Enclosing the natural occupation numbers of 1,2-oxaborine

1,2-Oxaborine, C₄H₅BO, is the planar ring O–BH–CH–CH–CH–CH, numbered 1 to 6 in that order. The ring atoms lie on a circle in the yz plane, with z pointing from its centre to O1 and numbers increasing from +z towards +y, and outside bonds are radial. It has O1–B2 = 1.39, B2–C3 = 1.53, C3–C4 = 1.38, C4–C5 = 1.43, C5–C6 = 1.37, C6–O1 = 1.33, B–H = 1.19 and C–H = 1.09 Å. Ĥ is the Coulomb Hamiltonian of 6 π electrons (36 more are frozen) in 6 orbitals: π₁² π₂² π₃² of Hartree–Fock (RHF) in cc-pVDZ, and the 3 virtual π combinations closest to the STO-3G space. Its rounded integrals define a finite-basis problem, not the continuum one. Energies are in mEh, with totals counted from E(RHF) = −253.974 Eh. The Fock levels are π₁ −606 (66% on O1), π₂ −424 (36% on C4), π₃ −318 (32% on C3), π₄ 184 (30% on C4), π₅ 263 (41% on B2) and π₆ 430 (25% on C3). Percentages are uncertified weights of orbitals on atoms and, below, of vectors in excitations i → a of the RHF determinant (only the largest are listed).

ψ is the lowest of 175 ¹A′ states (in Cs), and n₁ ≥ … ≥ n₆ are the eigenvalues of its spin-summed one-electron density matrix. Given sharp floors L under its energy and β under the next level, bound them from the energies E and occupations of trial states φ: the normalized Møller–Plesset wavefunctions through a given order. Bounds are rounded outwards. Widths are taken from the printed bounds; other table entries, intermediate steps and diagnostics use unrounded values.

As an exception, sums of occupations come from their rounded bounds. The margin (±) from Weyl's inequality is rounded up.

The second ¹A′ level (59% π₃ → π₄), rounded down, is β = 224. A verified Cholesky factorization of Ĥ − β plus a rank-one term proves that only ψ lies below it (this step needs the whole matrix, and is not timed below). A converged Temple bound gives L ≈ −53.1873. By Eckart, the angle between φ and ψ has sin²θ ≤ (E − L)/(β − L). Half of any orbital's occupation is a probability, sin²α, and no measurement separates two states by more than their angle, so α moves by at most θ. By min–max this holds for each n_k.

Order 2 lies 2.6273 above L, so θ ≤ arcsin √(2.6273/277.187) ≈ 0.09752. Its n₄ = 0.0510 has α = 0.1604, so ψ's lies between 2 sin²(0.1604 − θ) and 2 sin²(0.1604 + θ), in [0.007, 0.131]. Its n₃ = 1.9518 has α = 1.4149, so ψ's lies between 2 sin²(1.4149 − θ) and 2 sin²(1.4149 + θ), in [1.874, 1.994]. Weyl's inequality with the trace distance gives only n₄ = 0.0510 ± 0.195, which does not even prove it positive. The last column divides by the uncertified true n₄ = 0.0800.
φ | dimension | ms to find φ | E − L | θ ≤ | true θ (uncertified) | n₃ of φ | of ψ | n₄ of φ | of ψ | width/n₄
RHF | 1 | <0.1 | 53.2 | 0.454 | 0.27 | 2 | [1.616, 2] | 0 | [0, 0.384] | 4.8
order 1 | 55 | 0.3 | 10.3 | 0.195 | 0.13 | 1.9749 | [1.817, 2] | 0.0265 | [0, 0.186] | 2.3
order 2 | 165 | 0.4 | 2.63 | 0.0976 | 0.067 | 1.9518 | [1.874, 1.994] | 0.0510 | [0.007, 0.131] | 1.6
order 3 | 175 | 0.5 | 0.714 | 0.0508 | 0.035 | 1.9382 | [1.898, 1.969] | 0.0652 | [0.034, 0.106] | 0.90
order 4 | 175 | 0.5 | 0.193 | 0.0264 | 0.018 | 1.9310 | [1.910, 1.949] | 0.0727 | [0.054, 0.094] | 0.50
order 6 | 175 | 0.6 | 0.0129 | 0.00683 | 0.0045 | 1.9253 | [1.920, 1.931] | 0.0784 | [0.073, 0.084] | 0.14
order 8 | 175 | 0.8 | 0.000804 | 0.00171 | 0.0011 | 1.9239 | [1.9226, 1.9253] | 0.0797 | [0.0784, 0.0811] | 0.034

With order 8's θ ≤ 0.00171:
occupation | φ's natural orbital | in φ | α | in ψ
n₁ | 93% π₁ | 1.9875 | 1.4916 | [1.9869, 1.9881]
n₂ | 94% π₂ | 1.9506 | 1.4130 | [1.9495, 1.9517]
n₃ | 96% π₃ | 1.9239 | 1.3745 | [1.9226, 1.9253]
n₄ | 76% π₄ | 0.0797 | 0.2010 | [0.0784, 0.0811]
n₅ | 47% π₆ | 0.0462 | 0.1525 | [0.0451, 0.0472]
n₆ | 52% π₆ | 0.0121 | 0.0777 | [0.0115, 0.0126]

The weak occupations, from n₄ on, add up to [0.1350, 0.1409], while 6 less the others gives [0.1349, 0.1410]. Between 0.02 and 1.98, a common rule for choosing active orbitals, lie n₂ to n₅, and provably no others. Lowering L by 0.1 would widen n₄ to [0.065, 0.096], by 1 to [0.039, 0.134] and by 10 to [0.0003, 0.2874].